Two-sided Dirac bounds for a quark with scalar confinement

In the continuum in two dimensions (ħ = c = 1, unit mass), the radial Dirac equations are G′ + κG/r = (1 + S + E − V)F and F′ − κF/r = (1 + S − E + V)G, with V = −0.3/r and S = 2 ln(1 + r). The less singular solution is taken at r = 0. Bound the lowest level above −1 for κ = −1/2, κ = −3/2 and κ = 1/2. Errors are relative to E.

Bounds are rounded outwards (lower ones down, upper ones up). Errors come from the printed numbers.

Eliminating F shows that Q = ∫[(G′ + κG/r)²/(1 + S + E − V) + (1 + S − E + V)G²] dr vanishes on an eigenfunction. Its denominator is positive for E > −1, as V ≤ S. Completing the square with any guess y(r) for −F/G gives Q ≥ ∫(1 + y²)(L − E)G² dr, where L = V + ((1 + S)(1 − y²) + y′ − 2κy/r)/(1 + y²). So E ≥ inf L. Since Q falls as E rises, any G with Q < 0 at a trial energy puts a level below it (Talman's minimax). Averages are taken in G². From a simple start, and with coefficients from convex optimization, each step adds the term that does best and can be rounded and proved in interval arithmetic, with near ties going to the shorter formula. A few of the others, picked by rank, are compared with it, using unrounded and uncertified optima. The tables give L at a few radii, the lower bound's error, and the time to round and prove it. Errors are measured from the middle of a validated node count's interval.

Take κ = −1/2.
1. With y = 0.5, L = V + (0.75(1 + S) + 0.5/r)/1.25 ≥ 1.24, tightest at r ≈ 0.33.
2. Adding r/(1 + r) removes 98% of the error. That gain would be 97% as large with r e^(−0.5r) and 45% with r/(0.25 + r²). With y = 1/3 + 0.43r/(1 + r), y′ + y/r = 1/(3r) + 0.43(2 + r)/(1 + r)² and L ≥ 1.4721, tightest at r ≈ 0.40.
3. Adding e^(−r) removes 94% of the error. That gain would be 98% as large with r e^(−2r) and 61% with r e^(−5r). With y = 0.412 + 0.34088r/(1 + r) − 0.07866e^(−r), y′ + y/r = 0.412/r + 0.34088(2 + r)/(1 + r)² + 0.07866(r − 1)e^(−r)/r and L ≥ 1.47763, tightest at r ≈ 0.21 and 0.75.
4. Adding r/(4 + r²) removes 41% of the error. That gain would be 78% as large with r e^(−0.5r) and 17% with e^(−50r). With y = 0.51 + 0.28r/(1 + r) − 0.1766e^(−r) − 0.1549r/(4 + r²), y′ + y/r = 0.51/r + 0.28(2 + r)/(1 + r)² + 0.1766(r − 1)e^(−r)/r − 1.2392/(4 + r²)² and L ≥ 1.47777, tightest at r ≈ 0.099 and 0.61.
A node count gives 1.477974 < E < 1.477975.
step | L(0.04) | L(0.19) | L(0.44) | L(0.83) | L(1) | error | time
1 | 3.15 | 1.34 | 1.26 | 1.45 | 1.53 | 16% | 20 ms
2 | 1.4903 | 1.4767 | 1.4723 | 1.4812 | 1.4873 | 0.40% | 0.1 s
3 | 1.47881 | 1.47766 | 1.47779 | 1.47767 | 1.47812 | 0.023% | 0.2 s
4 | 1.47821 | 1.47791 | 1.47787 | 1.47798 | 1.47830 | 0.014% | 0.4 s
G = √r e^(−2r) has ⟨V + S⟩ ≈ −0.43807 and ⟨2²/(2.502 + S − V)⟩ ≈ 0.93936, whose sum is below 0.502, so E ≤ 1.502 (1.6%). The Schrödinger equation gives about 2.076, rest mass included, which these bounds exclude even without the node count.

Take κ = −3/2.
1. With y = 0.34, L = V + (0.8844(1 + S) + 1.02/r)/1.1156 ≥ 2.49, tightest at r ≈ 0.85.
2. Adding e^(−r) removes 97% of the error. That gain would be 94% as large with r/√(4 + r²). With y = 0.47 − 0.3569e^(−r), y′ + 3y/r = 1.41/r + 0.3569(r − 3)e^(−r)/r and L ≥ 2.624, tightest at r ≈ 0.41 and 1.1.
3. Adding r/(4 + r²) removes 91% of the error. That gain would be 66% as large with r e^(−0.5r). With y = 0.61 − 0.50683e^(−r) − 0.4157r/(4 + r²), y′ + 3y/r = 1.83/r + 0.50683(r − 3)e^(−r)/r − 0.8314(8 + r²)/(4 + r²)² and L ≥ 2.62825, tightest at r ≈ 1.0 and 1.9.
A node count gives 2.628662 < E < 2.628663.
step | L(0.3) | L(0.6) | L(0.99) | L(1.5) | L(2) | error | time
1 | 3.26 | 2.56 | 2.50 | 2.66 | 2.84 | 5.3% | 20 ms
2 | 2.6274 | 2.6258 | 2.6245 | 2.6300 | 2.6598 | 0.18% | 80 ms
3 | 2.62887 | 2.62939 | 2.62825 | 2.62846 | 2.62836 | 0.016% | 0.3 s
G = r^(3/2) e^(−1.9r) has ⟨V + S⟩ ≈ 0.99699 and ⟨1.9²/(3.666 + S − V)⟩ ≈ 0.66789, whose sum is below 1.666, so E ≤ 2.666 (1.4%). G = r^(3/2) e^(−2.67√(r² + 1)) has ⟨V + S⟩ ≈ 1.007954 and ⟨(2.67r/√(1 + r²))²/(3.6306 + S − V)⟩ ≈ 0.622586, whose sum is below 1.6306, so E ≤ 2.6306 (0.074%).

Take κ = 1/2.
1. With y = −0.5, L = V + (0.75(1 + S) + 0.5/r)/1.25 ≥ 1.24, tightest at r ≈ 0.33.
2. Adding r/(0.2 + r) removes 99% of the error. That gain would be 90% as large with e^(−2r). With y = −2.94 + 3.524r/(0.2 + r), y′ − y/r = 2.94/r − 88.1r/(1 + 5r)² and L ≥ 2.578, tightest at r ≈ 0.11 and 0.96.
3. Adding e^(−0.5r) removes 72% of the error. That gain would be 99% as large with r e^(−2r). With y = −2.77 + 3.397r/(0.2 + r) − 0.1006e^(−0.5r), y′ − y/r = 2.77/r − 3.397r/(0.2 + r)² + 0.0503(2 + r)e^(−0.5r)/r and L ≥ 2.5885, tightest at r ≈ 0.31 and 1.2.
A node count gives 2.59265 < E < 2.59266.
step | L(0.08) | L(0.4) | L(0.83) | L(1.4) | L(2) | error | time
1 | 1.94 | 1.25 | 1.45 | 1.72 | 1.97 | 52% | 20 ms
2 | 2.582 | 2.604 | 2.581 | 2.595 | 2.645 | 0.57% | 0.2 s
3 | 2.6526 | 2.5894 | 2.5895 | 2.5891 | 2.5957 | 0.16% | 0.3 s
G = r^(3/2) e^(−2r) has ⟨V + S⟩ ≈ 0.92808 and ⟨(2/r − 2)²/(3.627 + S − V)⟩ ≈ 0.69885, whose sum is below 1.627, so E ≤ 2.627 (1.3%).

Without the node counts, the best bounds above put E(−3/2) − E(−1/2) between 1.126 and 1.153, and E(1/2) − E(−3/2) between −0.043 and −0.001, which fixes the sign of this spin–orbit splitting.